¹⁹F in Elliott's model with pairing: Casimir bounds

¹⁹F is modelled as one proton and two neutrons in the sd shell, a finite basis of six oscillator orbitals, outside ¹⁶O. In MeV,
H = −0.02 Q·Q − 0.2 P,
where Q = Σ √(16π/5) r²Y₂ is Elliott's quadrupole operator within the shell (oscillator length 1), and P is isovector pairing, which has the eigenvalue 6 on one fully coherent L = S = 0 pair. Bound the ground-state energy E.

After allowing for any numerical error, bounds are rounded outwards (lower ones down, upper ones up). Gaps come from the printed numbers.

E is at least the sum of the terms' separate minima, which group theory bounds. Q·Q = 4C − 3L(L + 1) ≤ 4C, with the SU(3) Casimir C = λ² + μ² + λμ + 3λ + 3μ. The orbital symmetry is a Young diagram of 3 boxes, with at most four columns (for the four spin–isospin states). Its greatest C comes from giving its rows to orbitals (n_z, n_x, n_y) in an extreme order, with λ = Σ(n_z − n_x) and μ = Σ(n_x − n_y). For [3],
3·(2,0,0) = (6, 0, 0), so (λ, μ) = (6, 0) and C = 54.
The three diagrams are:
diagram | quanta | (λ, μ) | C | −0.08 C
[3] | (6, 0, 0) | (6, 0) | 54 | −4.32
[2 1] | 2·(2,0,0) + (1,1,0) = (5, 1, 0) | (4, 1) | 36 | −2.88
[1 1 1] | (2,0,0) + (1,1,0) + (1,0,1) = (4, 1, 1) | (3, 0) | 18 | −1.44

The SO(5) quasi-spin Casimir gives P = (3 − v)(27 − v)/8 + [t(t + 1) − T(T + 1)]/2, when v nucleons of isospin t are unpaired. For T ≥ 1/2, its greatest values are 13/2 at (v, t, T) = (1, 1/2, 1/2), 5 at (1, 1/2, 3/2), 0 at (3, 1/2, 1/2) and 0 at (3, 3/2, 3/2). Together, E ≥ −4.32 − 0.2·(13/2) = −5.62 MeV.

The density-matrix conditions DQG (⟨O†O⟩ ≥ 0 for O quadratic in the nucleon operators) and T1, T2 (⟨O†O + OO†⟩ ≥ 0 for cubic O), averaged over isospin with ⟨T²⟩ ≥ 3/4, treat the terms together. The caps Q·Q ≤ 216 and P ≤ 13/2 can be added to them. Gaps to the best upper bound are shares of the quadrupole energy's cap, 4.32 MeV, and the relaxations' means are uncertified.
method | bound | gap | ⟨Q·Q⟩ | ⟨P⟩ | time
separate minima | ≥ −5.62 | 10% | – | – | –
DQG | ≥ −6.04 | 20% | 212.07 | 8.97 | 70 ms
DQG, caps | ≥ −5.62 | 10% | 216.00 | 6.50 | 70 ms
DQG, T1, T2 | ≥ −5.88 | 16% | 211.08 | 8.25 | 0.8 s
DQG, T1, T2, caps | ≥ −5.62 | 10% | 215.99 | 6.50 | 0.8 s
Hartree–Fock | ≤ −3.94 | – | 182.40 | 1.50 | 70 ms
diagonalization | ≤ −5.17 | – | 209.47 | 4.91 | 10 ms

The DQG optimum exceeds P's cap by 2.47. Adding one cap alone raises its bound to −5.63 for P, and the other changes nothing to these digits. With T1 and T2, the optimum exceeds P's cap by 1.75. In the best trial state, the terms fall short of their caps by 0.02·(216 − 209.47) ≈ 0.13 MeV (Q·Q) and 0.2·(6.5 − 4.91) ≈ 0.32 MeV (P). In all, −5.62 ≤ E ≤ −5.17 MeV. Any other diagram raises the separate minima by at least 1.44, and E is at most 0.45 above them, so the ground state has weight at least 1 − 0.45/1.44 ≥ 0.68 in [3].